Conserved strings in an Ising–XXZ model on a graph of six sites and seven bonds

Each site has a spin ½ with Pauli matrices X, Y, Z, and a string is a product of these. Find the lowest eigenvalue E₀, and the next, of
  (a) H = 2Z₁Z₂ + 2Z₁Z₃ + 2Z₂Z₃ + Z₃Z₄ + 2Z₄Z₅ + 2Z₄Z₆ + 2Z₅Z₆ + X₄X₅ + Y₄Y₅ + 2X₁X₂ + 2Y₁Y₂
  (b) H = −3Z₁Z₂ − 2Z₁Z₃ − 2Z₂Z₃ − 3Z₃Z₄ − 2Z₄Z₅ − 2Z₄Z₆ − 3Z₅Z₆ + 3X₁X₃ + 3Y₁Y₃ + X₅X₆ + Y₅Y₆
  (c) H = 2Z₁Z₂ + 2Z₁Z₃ + Z₂Z₃ + Z₃Z₄ + Z₄Z₅ + 2Z₄Z₆ + 2Z₅Z₆ + 2X₄X₆ + 2Y₄Y₆ + 2X₁X₂ + 2Y₁Y₂

Lower bounds are rounded down. Percentages come from the rounded numbers as printed.

(a) A sum Σ aP of mutually anticommuting strings squares to Σ a², so it is at least −√(Σ a²). Splitting the terms into such groups,
  2X₁X₂ + 2Z₁Z₃ ≥ −√(4 + 4) = −2√2
  2Y₁Y₂ + 2Z₂Z₃ ≥ −√(4 + 4) = −2√2
  X₄X₅ + 2Z₄Z₆ ≥ −√(1 + 4) = −√5
  Y₄Y₅ + 2Z₅Z₆ ≥ −√(1 + 4) = −√5
  2Z₁Z₂ + Z₃Z₄ + 2Z₄Z₅ ≥ −5 (term by term)
and E₀ ≥ −5 − 4√2 − 2√5 ≥ −15.1290.

The independent strings q₁ = Z₁Z₂, q₂ = Z₄Z₅ and q₃ = Z₃Z₆ commute with each other and with every term, so each can be set to ±1. Since Z₂Z₃ = q₁·Z₁Z₃, Z₄Z₆ = q₃·Z₃Z₄, Z₅Z₆ = q₂q₃·Z₃Z₄, Y₄Y₅ = −q₂·X₄X₅, Y₁Y₂ = −q₁·X₁X₂, Z₁Z₂ = q₁, Z₄Z₅ = q₂,
  H = 2q₁ + 2q₂ + (2 + 2q₁)Z₁Z₃ + (2 − 2q₁)X₁X₂ + (1 + 2q₃ + 2q₂q₃)Z₃Z₄ + (1 − q₂)X₄X₅.
Here Z₁Z₃ and X₁X₂ anticommute, and Z₃Z₄ and X₄X₅ anticommute, while the two groups commute. In a sector both groups and their product are traceless, so each gives a square root with either sign.

Each row is a sector. Its lowest level is the constant, if any, minus the length of each vector of coefficients.
q₁ q₂ q₃ | constant | coefficients of Z₁Z₃, X₁X₂ | coefficients of Z₃Z₄, X₄X₅ | lowest level
+ + + | 4 | (4, 0) | (5, 0) | −5
+ + − | 4 | (4, 0) | (−3, 0) | −3
+ − + | 0 | (4, 0) | (1, 2) | −4 − √5 ≈ −6.236
+ − − | 0 | (4, 0) | (1, 2) | −4 − √5 ≈ −6.236
− + + | 0 | (0, 4) | (5, 0) | −9
− + − | 0 | (0, 4) | (−3, 0) | −7
− − + | −4 | (0, 4) | (1, 2) | −8 − √5 ≈ −10.236
− − − | −4 | (0, 4) | (1, 2) | −8 − √5 ≈ −10.236

Each choice of the q's and of the roots' signs holds two states. So E₀ = −8 − √5 ≈ −10.2361, with four states. The next level is −9, and the gap is −1 + √5 ≈ 1.2361. The first bound was 48% too low.

(b) Grouping the terms,
  −3Z₁Z₂ + 3X₁X₃ ≥ −√(9 + 9) = −3√2
  3Y₁Y₃ − 3Z₃Z₄ ≥ −√(9 + 9) = −3√2
  −2Z₄Z₅ + X₅X₆ ≥ −√(4 + 1) = −√5
  −2Z₄Z₆ + Y₅Y₆ ≥ −√(4 + 1) = −√5
  −2Z₁Z₃ − 2Z₂Z₃ − 3Z₅Z₆ ≥ −7 (term by term)
and E₀ ≥ −7 − 6√2 − 2√5 ≥ −19.9575.

The independent strings q₁ = Z₁Z₃, q₂ = Z₅Z₆ and q₃ = Z₁Z₂Z₃Z₄ commute with each other and with every term, so each can be set to ±1. Since Z₂Z₃ = q₁·Z₁Z₂, Z₃Z₄ = q₃·Z₁Z₂, Z₄Z₆ = q₂·Z₄Z₅, Y₁Y₃ = −q₁·X₁X₃, Y₅Y₆ = −q₂·X₅X₆, Z₁Z₃ = q₁, Z₅Z₆ = q₂,
  H = −2q₁ − 3q₂ + (−3 − 2q₁ − 3q₃)Z₁Z₂ + (3 − 3q₁)X₁X₃ + (−2 − 2q₂)Z₄Z₅ + (1 − q₂)X₅X₆.
Here Z₁Z₂ and X₁X₃ anticommute, and Z₄Z₅ and X₅X₆ anticommute, while the two groups commute. In a sector both groups and their product are traceless, so each gives a square root with either sign.

q₁ q₂ q₃ | constant | coefficients of Z₁Z₂, X₁X₃ | coefficients of Z₄Z₅, X₅X₆ | lowest level
+ + + | −5 | (−8, 0) | (−4, 0) | −17
+ + − | −5 | (−2, 0) | (−4, 0) | −11
+ − + | 1 | (−8, 0) | (0, 2) | −9
+ − − | 1 | (−2, 0) | (0, 2) | −3
− + + | −1 | (−4, 6) | (−4, 0) | −5 − 2√13 ≈ −12.211
− + − | −1 | (2, 6) | (−4, 0) | −5 − 2√10 ≈ −11.325
− − + | 5 | (−4, 6) | (0, 2) | 3 − 2√13 ≈ −4.211
− − − | 5 | (2, 6) | (0, 2) | 3 − 2√10 ≈ −3.325

Each choice of the q's and of the roots' signs holds two states. So E₀ = −17, with two states. The next level is −5 − 2√13, and the gap is 12 − 2√13 ≈ 4.7889. The first bound was 17% too low.

(c) Grouping the terms,
  2X₁X₂ + 2Z₁Z₃ ≥ −√(4 + 4) = −2√2
  2Y₁Y₂ + Z₂Z₃ ≥ −√(4 + 1) = −√5
  Z₄Z₅ + 2X₄X₆ ≥ −√(1 + 4) = −√5
  2Z₅Z₆ + 2Y₄Y₆ ≥ −√(4 + 4) = −2√2
  2Z₁Z₂ + Z₃Z₄ + 2Z₄Z₆ ≥ −5 (term by term)
and E₀ ≥ −5 − 4√2 − 2√5 ≥ −15.1290.

The independent strings q₁ = Z₁Z₂, q₂ = Z₃Z₅ and q₃ = Z₄Z₆ commute with each other and with every term, so each can be set to ±1. Since Z₂Z₃ = q₁·Z₁Z₃, Z₄Z₅ = q₂·Z₃Z₄, Z₅Z₆ = q₂q₃·Z₃Z₄, Y₄Y₆ = −q₃·X₄X₆, Y₁Y₂ = −q₁·X₁X₂, Z₁Z₂ = q₁, Z₄Z₆ = q₃,
  H = 2q₁ + 2q₃ + (2 + q₁)Z₁Z₃ + (2 − 2q₁)X₁X₂ + (1 + q₂ + 2q₂q₃)Z₃Z₄ + (2 − 2q₃)X₄X₆.
Here Z₁Z₃ and X₁X₂ anticommute, and Z₃Z₄ and X₄X₆ anticommute, while the two groups commute. In a sector both groups and their product are traceless, so each gives a square root with either sign.

q₁ q₂ q₃ | constant | coefficients of Z₁Z₃, X₁X₂ | coefficients of Z₃Z₄, X₄X₆ | lowest level
+ + + | 4 | (3, 0) | (4, 0) | −3
+ + − | 0 | (3, 0) | (0, 4) | −7
+ − + | 4 | (3, 0) | (−2, 0) | −1
+ − − | 0 | (3, 0) | (2, 4) | −3 − 2√5 ≈ −7.472
− + + | 0 | (1, 4) | (4, 0) | −4 − √17 ≈ −8.123
− + − | −4 | (1, 4) | (0, 4) | −8 − √17 ≈ −12.123
− − + | 0 | (1, 4) | (−2, 0) | −2 − √17 ≈ −6.123
− − − | −4 | (1, 4) | (2, 4) | −4 − 2√5 − √17 ≈ −12.595

Each choice of the q's and of the roots' signs holds two states. So E₀ = −4 − 2√5 − √17 ≈ −12.5952, with two states. The next level is −8 − √17, and the gap is −4 + 2√5 ≈ 0.4721. The first bound was 20% too low.